Casimir bounds for Mn₁₁ as an 11-site fragment of the face-centred cubic lattice

Sites 1, 2, 6, 10, 11 are Mn³⁺ (s = 2); sites 3, 4, 5, 7, 8, 9 are Mn²⁺ (s = 5/2). H = Σ J Sᵢ·Sⱼ over 18 bonds (model values, cm⁻¹):
J = 10 on 1–2, 10–11
J = 6 on 3–4, 3–5, 4–7, 5–8, 7–9, 8–9
J = 2 on 1–3, 2–5, 3–6, 4–6, 5–6, 6–7, 6–8, 6–9, 7–10, 9–11
Bound E₀, the lowest of its 1.5×10⁸ energies, by splitting H into solvable pieces.

Bounds are rounded outwards (lower ones down, upper ones up). Gaps, the slack and its shares come from the printed numbers.

If H is a sum of pieces, E₀ is at least the sum of their lowest eigenvalues. S(A) sums the spins on the sites A, so S(A)² = Σ s(s+1) + 2Σ Sᵢ·Sⱼ. Two such spins of sizes a and b, coupled to c (written a ⊗ b → c), have S(A)·S(B) = [c(c+1) − a(a+1) − b(b+1)]/2. Images are under the 4 symmetries generated by (1 2)(3 5)(4 8)(7 9)(10 11) and (1 10)(2 11)(3 7)(5 9).

Minimizing each bond, E₀ ≥ −2×10×2×(2 + 1) − 10×2×2×(5/2 + 1) − 6×6×(5/2)×(5/2 + 1) = −575. That would need S₆·S(3,4,5,7,8,9) = −6×7 = −42, below its minimum −32.

A star is a site with some of its neighbours. A linear program shares the couplings among stars:
  2 S₃·S(1,4,5,6) ≥ −2×(5/2)×(9 + 1) = −50; likewise S₅·S(2,3,6,8), S₇·S(4,6,9,10) and S₉·S(6,7,8,11)
  2 S₄·S(3,6,7) ≥ −2×(5/2)×(7 + 1) = −40; likewise S₈·S(5,6,9)
  S₃·S(4,5) ≥ −(5/2)×(5 + 1) = −15; likewise S₅·S(3,8), S₇·S(4,9) and S₉·S(7,8)
  S₄·S(3,7) ≥ −(5/2)×(5 + 1) = −15; likewise S₈·S(5,9)
  10 S₁·S₂ ≥ −10×2×(2 + 1) = −60; likewise S₁₀·S₁₁
Pairs in several pieces get their full J: 2×2 + 2×1 = 6 on 3–4, 3–5 (and pairs equivalent by symmetry). So E₀ ≥ −4×50 − 2×40 − 4×15 − 2×15 − 2×60 = −490. No weights do better: ⟨Sᵢ·Sⱼ⟩ = −6 on 1–2, 10–11; −5 on 1–3, 2–5, 3–6, 4–6, 5–6, 6–7, 6–8, 6–9, 7–10, 9–11; −7.5 on 3–4, 3–5, 4–7, 5–8, 7–9, 8–9 obeys all such inequalities at this energy. But it makes S(3,4,6)² = 23.5 + 2×(−7.5 − 2×5) = −11.5, below its minimum 0.

Adding triangles:
  2 S₁·S(2,3) ≥ −2×2×(9/2 + 1) = −22; likewise S₂·S(1,5), S₁₀·S(7,11) and S₁₁·S(9,10)
  2.5 S₃·S(4,5) ≥ −2.5×(5/2)×(5 + 1) = −37.5; likewise S₅·S(3,8), S₇·S(4,9) and S₉·S(7,8)
  0.5 S(3,4,6)² ≥ 0; likewise S(4,6,7)², S(5,6,8)² and S(6,8,9)²
  0.5 S(3,5,6)² ≥ 0; likewise S(6,7,9)²
  2.5 S₄·S(3,7) ≥ −2.5×(5/2)×(5 + 1) = −37.5; likewise S₈·S(5,9)
  6 S₁·S₂ ≥ −6×2×(2 + 1) = −36; likewise S₁₀·S₁₁
Pairs in several pieces get their full J: 6 + 2×2 = 10 on 1–2; 2×2.5 + 1 = 6 on 3–4, 3–5; 2×1 = 2 on 3–6, 4–6 (and pairs equivalent by symmetry). Subtract the squares' s(s+1) terms, 3×6 + 6×8.75 = 70.5. So E₀ ≥ −4×22 − 4×37.5 − 2×37.5 − 2×36 − 70.5 = −455.5. Bicliques such as S(1,5)·S(2,3) gain nothing.

S(A)², S(B)² and S(A)·S(B) commute, so mixed pieces are solvable too, bonded or not:
  1.1 S₃·S(1,4,5,6) + 0.2 S(1,4,5,6)² is least at 5/2 ⊗ 6 → 7/2: 1.1×(−17.5) + 0.2×42 = −10.85 [4 images]
  −0.2 S(1,2)·S(3,6) + 2.5 S(1,2)² is least at 0 ⊗ 9/2 → 9/2: −0.2×0 + 2.5×0 = 0 [4 images]
  1.1 S₃·S(1,4,5) − 0.1 S(1,4,5)² is least at 5/2 ⊗ 7 → 9/2: 1.1×(−20) − 0.1×56 = −27.6 [4 images]
  1.2 S₄·S(3,6,7) + 0.25 S(3,6,7)² is least at 5/2 ⊗ 6 → 7/2: 1.2×(−17.5) + 0.25×42 = −10.5 [2 images]
  0.8 S₃·S(4,5) − 0.1 S(4,5)² is least at 5/2 ⊗ 5 → 5/2: 0.8×(−15) − 0.1×30 = −15 [4 images]
  1.8 S₄·S(3,7) − 0.25 S(3,7)² is least at 5/2 ⊗ 5 → 5/2: 1.8×(−15) − 0.25×30 = −34.5 [2 images]
  −0.2 S₁·S₄ ≥ −0.2×2×(5/2) = −1; likewise S₂·S₈, S₄·S₁₀ and S₈·S₁₁
Pairs in several pieces get their full J: 2×5 = 10 on 1–2; 2×1.1 − 0.2 = 2 on 1–3; 0.4 − 2×0.2 = 0 on 1–4, 1–5, 1–6, 3–8; 1.8 + 1.2 + 2×1.1 + 0.8 = 6 on 3–4; 4×1.1 + 2×0.8 = 6 on 3–5; 1.1 + 0.5 + 0.4 = 2 on 3–6; 0.5 − 0.5 = 0 on 3–7; 1.2 + 2×0.4 = 2 on 4–6 (and pairs equivalent by symmetry). Subtract the squares' s(s+1) terms, 21.7×6 = 130.2. So E₀ ≥ −4×10.85 − 4×27.6 − 2×10.5 − 4×15 − 2×34.5 − 4×1 − 130.2 = −438.

Any state's mean energy bounds E₀ from above. A collinear state with 2, 3, 7, 8, 11 down frustrates 4–6, 5–6, 6–9 and gives −2×40 − 6×37.5 − 7×10 + 3×10 = −345. In a coupled state Sᵢ acts as gᵢS(A) (projection theorem), with g = 1 at first. Joining A to B adds the energy K times the product S(A)·S(B), where K = Σ J gᵢgⱼ over the bonds between them:
  Align S(2,6) to 4: g = 1/2.
  Align S(3,8) to 5: g = 1/2.
  Align S(4,9) to 5: g = 1/2.
  S₁ with S(2,6), 2 ⊗ 4 → 2: product (6 − 6 − 20)/2 = −10, K = 10×(1/2) = 5, energy −50; g scales by (6 − 10)/6 = −2/3 and 5/3.
  S(1,2,6) with S(3,8), 2 ⊗ 5 → 7: product (56 − 6 − 30)/2 = 10, K = 2×(−2/3)×(1/2) + 2×2×(1/2)×(5/6) = 1, energy 10; g scales by (6 + 10)/56 = 2/7 and 5/7.
  S(1,2,3,6,8) with S₅, 7 ⊗ 5/2 → 9/2: product (24.75 − 56 − 8.75)/2 = −20, K = 2×2×(5/21) + 2×6×(5/14) = 110/21, energy −2200/21; g scales by (56 − 20)/24.75 = 16/11 and −5/11.
  S(1,2,3,5,6,8) with S₇, 9/2 ⊗ 5/2 → 7: product (56 − 24.75 − 8.75)/2 = 11.25, K = 2×(80/231) = 160/231, energy 600/77; g scales by (24.75 + 11.25)/56 = 9/14 and 5/14.
  S(1,2,3,5,6,7,8) with S(4,9), 7 ⊗ 5 → 2: product (6 − 56 − 30)/2 = −40, K = 2×6×(180/539)×(1/2) + 2×2×(120/539)×(1/2) + 2×6×(5/14)×(1/2) = 225/49, energy −9000/49; g scales by (56 − 40)/6 = 8/3 and −5/3.
  S(1…9) with S₁₁, 2 ⊗ 2 → 4: product (20 − 6 − 6)/2 = 4, K = 2×(−5/6) = −5/3, energy −20/3; g scales by 1/2 and 1/2.
  S(1…9,11) with S₁₀, 4 ⊗ 2 → 2: product (6 − 20 − 6)/2 = −10, K = 2×(10/21) + 10×(1/2) = 125/21, energy −1250/21.
So E₀ ≤ −50 + 10 − 2200/21 + 600/77 − 9000/49 − 20/3 − 1250/21 < −386.83, with S = 2.

method | certified E₀ | relative gap to −408.09
18 bonds | ≥ −575.00 | 41%
+ 113 stars | ≥ −490.00 | 20%
+ 6 triangles | ≥ −455.50 | 12%
+ 8 bicliques | ≥ −455.50 | 12%
24 pieces as above | ≥ −438.00 | 7.3%
best mixed pieces found on pairs, ≤ 6 connected sites, stars or bicliques (0.2 s) | ≥ −437.43 | 7.2%
SDP, ⟨O†O⟩ ≥ 0 for O linear in the spins (18 moments, <0.1 s) | ≥ −495.86 | 22%
SDP, O quadratic (436 moments, 0.3 s) | ≥ −409.76 | 0.41%
collinear | ≤ −345.00 | 15%
coupled | ≤ −386.83 | 5.2%
matrix-product state (80 multiplets kept, S = 1, 2 s) | ≤ −408.09 | 0

Uncertified ⟨Sᵢ·Sⱼ⟩, averaged over images, in the matrix-product state (coupled state in brackets): −5.59 (−5.00) on 1–2, −4.32 (−4.05) on 1–3, −7.13 (−6.91) on 3–4, −7.07 (−7.14) on 3–5, −0.45 (−0.29) on 3–6, −0.57 (−0.14) on 4–6. The last split's slack, −408.09 + 438 = 29.91, divides among its pieces by how far their means in that state (from unrounded correlations) exceed their minima:
piece | mean | minimum | share with images
1.1 S₃·S(1,4,5) − 0.1 S(1,4,5)² | −25.46 | −27.6 | 29%
−0.2 S(1,2)·S(3,6) + 2.5 S(1,2)² | 2.1 | 0 | 28%
1.1 S₃·S(1,4,5,6) + 0.2 S(1,4,5,6)² | −9.89 | −10.85 | 13%
1.8 S₄·S(3,7) − 0.25 S(3,7)² | −32.94 | −34.5 | 10%
0.8 S₃·S(4,5) − 0.1 S(4,5)² | −14.28 | −15 | 10%
1.2 S₄·S(3,6,7) + 0.25 S(3,6,7)² | −9.43 | −10.5 | 7%
−0.2 S₁·S₄ | −0.75 | −1 | 3%